Two strictly correlated electrons in a double dot

In the continuous plane, the density ρ is a sum of normalized Gaussians ∝ exp(−a|r − R|²) with centres R on the z axis: weight 1.5 with a = 1 at z = 0 and weight 0.5 with a = 1 at z = 3. At distance d the two electrons repel with 1/d. V is the least mean repulsion of any plan, a joint distribution of their positions with density ρ.

Bounds on V are rounded outwards (lower ones down, upper ones up). Percentages come from the printed numbers.

Let s be the distance from the z axis. Each electron has ⟨z⟩ = 0.75, a variance of 2.19 in z, and ⟨s²⟩ = 0.500. The mean d² is at most 4(2.19 + 0.500), which would need a fixed centre of mass. As 1/d is falling and convex in d², V ≥ 0.304, which misses by 20% of V (in percentages, the best upper bound below stands for V). Independent electrons would repel by 0.918 (uncertified).

Putting them on opposite sides of the axis keeps ρ and maximizes d² = (z − z′)² + (s + s′)², which leaves a transport problem in the half-plane of (z, s). On a mesh, a plan that pairs cells gives an upper bound. A bilinear Kantorovich potential with u(r) + u(r′) ≤ 1/d everywhere gives V ≥ ∫ρu. Both allow for the curvature of 1/d, at most 2/d³, inside the cells, and for the density beyond the mesh.
cells | V ≥ | V ≤ | gap/V | time
18×6 | 0.338 | 0.389 | 13% | 0.2 s
30×10 | 0.3729 | 0.3835 | 2.8% | 0.5 s
48×16 | 0.3790 | 0.3821 | 0.81% | 3 s
72×24 | 0.38038 | 0.38156 | 0.31% | 29 s
108×36 | 0.38086 | 0.38136 | 0.13% | 290 s

Moving the dots, with their shapes fixed (72×24 cells):
centres | V ≥ | V ≤
0, 0.75 | 0.5386 | 0.5408
0, 1.5 | 0.4791 | 0.4807
0, 4.5 | 0.3314 | 0.3327

The rest is uncertified, from the finest mesh. For an electron at a given z, the table has the density per unit length, the mean number to its left, its partner's mean position and distance, u on and off the axis, and half the Hartree potential on the axis, which an independent partner would give. Only the potentials' slopes are comparable.
z | per length | number to the left | partner's z | distance | u, s = 0 | u, s = 0.6 | ½v_H
−1 | 0.31 | 0.12 | 0.9 | 2.1 | 0.217 | 0.184 | 0.92
−0.5 | 0.66 | 0.36 | 1.6 | 2.6 | 0.296 | 0.274 | 1.25
0 | 0.85 | 0.75 | 2.1 | 2.9 | 0.343 | 0.327 | 1.42
0.5 | 0.66 | 1.14 | −0.2 | 2.5 | 0.378 | 0.318 | 1.28
1 | 0.32 | 1.38 | −0.8 | 2.2 | 0.281 | 0.238 | 0.99
1.5 | 0.12 | 1.48 | −0.6 | 2.4 | 0.177 | 0.152 | 0.77
2 | 0.12 | 1.54 | −0.5 | 2.7 | 0.098 | 0.083 | 0.70
2.5 | 0.22 | 1.62 | −0.4 | 3.0 | 0.037 | 0.026 | 0.71
3 | 0.28 | 1.75 | −0.1 | 3.3 | −0.013 | −0.021 | 0.70
3.5 | 0.22 | 1.88 | 0.1 | 3.5 | −0.057 | −0.064 | 0.61
4 | 0.10 | 1.96 | 0.3 | 3.8 | −0.096 | −0.101 | 0.48

The plan has a correlation coefficient of −0.41 along the axis and −0.76 across it. Its mean d² is 7.93, against the limit of 10.8, and d has mean 2.75 and spread 0.61. With 1.48 electrons below z = 1.5, both lie on one side of it with probability 0.48; the least possible is 0.48, and independence gives 0.62.